The order of the levels of an attractive power law

In the continuum in three dimensions, H = −∇² + V(r) (ħ = 1, mass ½), with V(r) = −1/√r. A level's label starts with its number of radial nodes plus one. In what order do the lowest levels come, and how short a proof does each step have?

Bounds are rounded outwards (lower ones down, upper ones up), and each staircase's heights away from the curve that it bounds, sometimes with an extra margin. Gaps between levels come from the printed numbers.

At a fixed energy ε, w = √r times the radial function obeys w″ = Qw in the variable ln r, with Q = (ℓ + ½)² + r²(V − ε). By Sturm's theorem its zeros count the sector's levels below ε, and raising Q can only remove zeros. So a staircase above Q can prove that one level is below ε, and a staircase below Q that the next is above. The table lists consecutive levels from a validated integration, with the running number of states, not counting spin. It then gives the gap to the next level, between the middles of their intervals and relative to the lower one's binding energy, a separating ε, and the fewest steps found for the two staircases, with at most 60 each and round radii.

level | E between | states | gap | ε | steps
1s | −0.4381 and −0.4380 | 1 | 35% | −0.33 | 5 + 3
1p | −0.2867 and −0.2866 | 4 | 8.2% | −0.275 | 14 + 22
2s | −0.2633 and −0.2632 | 5 | 16% | −0.24 | 12 + 3
1d | −0.2216 and −0.2215 | 10 | 5.3% | −0.216 | 16 + 22
2p | −0.2099 and −0.2098 | 13 | 5.9% | −0.204 | 28 + 38
3s | −0.1976 and −0.1975 | 14 | 6.9% | −0.188 | 25 + 9
1f | −0.18401 and −0.18400 | 21 | 3.9% | −0.18 | 14 + 29
2d | −0.17682 and −0.17681 | 26 | 4.2% | −0.173 | 27 + 40
3p | −0.16942 and −0.16941 | 29 | – | – | –

Two of these pairs of staircases are written out below. On a step of height ±k², let a be k times its length in ln r. Then y = w′/w becomes k(y + k tanh a)/(k + y tanh a) for +k², and k(y − k tan a)/(k + y tan a) for −k². A finite first step starts w at y = k, and the last step adds a zero if it's entered with y < −k. A wall is an infinitely high step, which starts w at zero or ends the count. Each row gives the radius where a step ends, its height (proved in interval arithmetic), a, the new y and the zeros so far. The proof itself uses unrounded a and y.

For 2s < −0.24, Q = 0.25 − r^(3/2) + 0.24r², and a staircase above Q must give at least two zeros:
r | height | a | y | zeros
0.58 | 0.26 | – | 0.5099 | 0
1.05 | −0.11 | 0.1968 | 0.3396 | 0
1.55 | −0.56 | 0.2914 | 0.1013 | 0
2.15 | −1.1 | 0.3432 | −0.2643 | 0
2.85 | −1.79 | 0.3771 | −0.8616 | 0
6.9 | −2.61 | 1.428 | 4.459 | 1
12.5 | −6.44 | 1.508 | −1.240 | 1
14.5 | −4.5 | 0.3148 | −2.385 | 1
17 | −0.48 | 0.1102 | −3.977 | 1
20.5 | 8.3 | 0.5394 | −7.988 | 1
29 | 45.93 | 2.351 | 8.465 | 2
∞ | wall | – | – | 2

For 1d > −0.24, Q = 6.25 − r^(3/2) + 0.24r², and a staircase below Q must give no zeros:
r | height | a | y | zeros
5.1 | 0.97 | – | 0.9849 | 0
16.5 | −1.38 | 1.379 | −0.9530 | 0
∞ | 4.56 | – | k ≈ 2.135 | 0

For 3s < −0.188, Q = 0.25 − r^(3/2) + 0.188r², and a staircase above Q must give at least three zeros:
r | height | a | y | zeros
0.31 | 0.3 | – | 0.5477 | 0
0.57 | 0.1 | 0.1926 | 0.4572 | 0
0.76 | −0.1 | 0.09097 | 0.3785 | 0
1.05 | −0.3 | 0.1770 | 0.2496 | 0
1.3 | −0.6 | 0.1654 | 0.1141 | 0
1.55 | −0.9 | 0.1669 | −0.04474 | 0
1.85 | −1.2 | 0.1938 | −0.2619 | 0
2.2 | −1.6 | 0.2192 | −0.5699 | 0
2.7 | −2.1 | 0.2968 | −1.152 | 0
3.2 | −2.8 | 0.2843 | −2.053 | 0
5.5 | −3.5 | 1.013 | 6.647 | 1
6.4 | −6.9 | 0.3981 | 2.685 | 1
7.3 | −8.2 | 0.3768 | 1.132 | 1
8.3 | −9.4 | 0.3936 | −0.1224 | 1
9.5 | −10.7 | 0.4417 | −1.699 | 1
13.5 | −12 | 1.217 | 33.67 | 2
18.5 | −14.9 | 1.216 | 0.9463 | 2
20.5 | −13.5 | 0.3772 | −0.4621 | 2
22.5 | −11.2 | 0.3115 | −1.611 | 2
24.5 | −8.1 | 0.2424 | −2.692 | 2
26.5 | −4.1 | 0.1589 | −3.833 | 2
29 | 2.2 | 0.1337 | −5.538 | 2
33 | 15.5 | 0.5087 | −10.85 | 2
44 | 72.4 | 2.448 | 9.633 | 3
∞ | wall | – | – | 3

For 1f > −0.188, Q = 12.25 − r^(3/2) + 0.188r², and a staircase below Q must give no zeros:
r | height | a | y | zeros
6.8 | 3.21 | – | 1.792 | 0
8.7 | 0.81 | 0.2218 | 1.386 | 0
10.5 | −1.05 | 0.1927 | 0.9384 | 0
12.5 | −2.57 | 0.2795 | 0.4095 | 0
20 | −3.63 | 0.8955 | −1.553 | 0
23 | −2 | 0.1977 | −2.353 | 0
26 | 1.39 | 0.1445 | −3.061 | 0
31 | 6.76 | 0.4573 | −3.927 | 0
∞ | 20.31 | – | k ≈ 4.507 | 0